Free energy of the spin-½ Heisenberg antiferromagnet on the hyperhoneycomb lattice with two types of bond at T = 4

The infinite hyperhoneycomb lattice has sites A, B, C and D in each cell (x,y,z). With a bare letter meaning cell 0, the bonds of type 1 are the translates of A–B, A–B(0,−1,0), A–D(0,0,−1), C–D and C–D(−1,0,0); those of type 2 are the translates of B–C. Each site has Pauli matrices σ = (X, Y, Z), and H is the sum of σᵢ·σⱼ over bonds of type 1 and 2 σᵢ·σⱼ over bonds of type 2. Bound f = −T ln tr e^(−H/T) per site.

Bounds are rounded outwards (lower ones down, upper ones up). Gaps and their scale Δ come from the printed numbers, and Δ is rounded up.

Cover the lattice with copies of a tile of N sites. The product of their Gibbs states gives Nf ≤ −T ln tr e^(−H_tile/T) + ⟨cut bonds⟩ (Gibbs–Bogoliubov). For a lower bound, put bonds related by H's symmetries in one class, and divide each coupling in the tile by the share of its class that the tiles keep. H is then the mean of that tiling's symmetric images, and as f is concave in H, Nf is at least the scaled tile's free energy.

The tile 1 = D(0,0,−1), 2 = A, 3 = B, 4 = C has these levels.
total spin 0: −4 − 2√7, −4 + 2√7
total spin 1: the characteristic polynomial has the factor E³ + 4E² − 12E − 16, and the levels are −5.627, −1.059, 2.686
total spin 2: 4
With them unrounded, the trace is e^(2.32288) + 3e^(1.40680) + 3e^(0.2647) + e^(−0.323) + 3e^(−0.6715) + 5e^(−1) ≈ 30.459, and the cut bonds average zero, so f ≤ −3.4163. Scaling 2–3 by 4 makes the trace e^(3.5528) + 3e^(3.18543) + e^(−0.053) + 3e^(−0.213) + 3e^(−1.223) + 5e^(−7/4) ≈ 112.57, so f ≥ −4.7236.

These are the bounds from the tiles found to keep the most squared coupling, with times that leave out that search.
N | bonds kept | f ≥ | f ≤ | time
4 | 3 of 6 | −4.7236 | −3.4163 | 0.02 s
8 | 7 of 12 | −4.1461 | −3.4498 | 0.05 s
12 | 12 of 18 | −3.9767 | −3.4934 | 2 s

Now order the sites by z, then y, then x, then letter. Give each a shield, a few earlier sites, and let h be its bonds to earlier sites. By strong subadditivity, f is at least the mean over sites of ⟨h⟩ − T[S(site and shield) − S(shield)]. Each term alone is at least −T ln λmax(R), where R is e^(−h/T) traced over the site.
A has the earlier neighbours B(0,−1,0), D(0,0,−1), and R has eigenvalues 2.000, 2.621 (×3). Its shield then grows by D(−1,0,0), D(0,1,−1), D(0,2,−1), D(1,1,−1).
B has the earlier neighbour A, and R = 2.227. Its shield then grows by D(−1,0,0), D(0,1,−1), D(0,2,−1), D(1,1,−1), B(1,−1,0).
C has the earlier neighbours B, D(−1,0,0), and R has eigenvalues 2.336, 3.800 (×3). Its shield then grows by D(1,1,−1), B(1,−1,0), D(1,0,−1), D(0,−1,0).
D has the earlier neighbour C, and R = 2.227. Its shield then grows by D(1,1,−1), B(1,−1,0), D(1,0,−1), D(0,−1,0), D(2,1,−1).
So −ln(2.621 × 2.227 × 3.800 × 2.227) gives f ≥ −3.90. The Markov entropy decomposition instead minimizes that mean over density matrices that agree wherever their images under H's symmetries overlap, with shields grown to k sites. Its gap to the best tiling's f ≤ −3.4934 is given relative to Δ = 0.961, the most that the best lower bound lets f lie below −T ln 2.
k | unknown averages | f ≥ | gap/Δ | time
1 | 5 | −3.8675 | 39% | 0.3 s
2 | 8 | −3.8074 | 33% | 0.2 s
3 | 30 | −3.7392 | 26% | 0.4 s
4 | 94 | −3.7332 | 25% | 0.4 s
5 | 365 | −3.7328 | 25% | 3 s
6 | 1380 | −3.7328 | 25% | 19 s

These are some uncertified averages in the density matrices that attain those bounds, with a dash where none of them holds the sites.
average | k = 1 | k = 2 | k = 6
⟨XX⟩ on A, B | −0.345 | −0.314 | −0.278
⟨XX⟩ on A, D(0,0,−1) | −0.349 | −0.333 | −0.285
⟨XX⟩ on B, C | −0.584 | −0.590 | −0.581
⟨ZZ⟩ on B(0,−1,0), D(0,0,−1) | 0.333 | 0.333 | 0.059
⟨ZZ⟩ on B, D(−1,0,0) | 0.294 | 0.176 | 0.115
⟨ZZ⟩ on A, D(−1,0,0) | – | −0.425 | −0.029
⟨ZZ⟩ on D, D(1,1,−1) | – | 0 | 0.008
⟨ZZ⟩ on C, D(1,1,−1) | – | 0 | −0.003

With translations as the only lattice symmetry, k = 4 gives −3.7365. For comparison, the high-temperature series −T ln 2 − (27/8)T⁻¹ − (13/4)T⁻² + (117/16)T⁻³ is no bound. It is set beside the bounds on f here.
T | k = 4 ≥ | tiles ≤ | series
16 | −11.314 | −11.263 | −11.312
8 | −6.010 | −5.904 | −6.004
4 | −3.734 | −3.493 | −3.705
2 | −3.129 | −2.618 | −2.972
1 | −3.131 | −2.371 | −0.006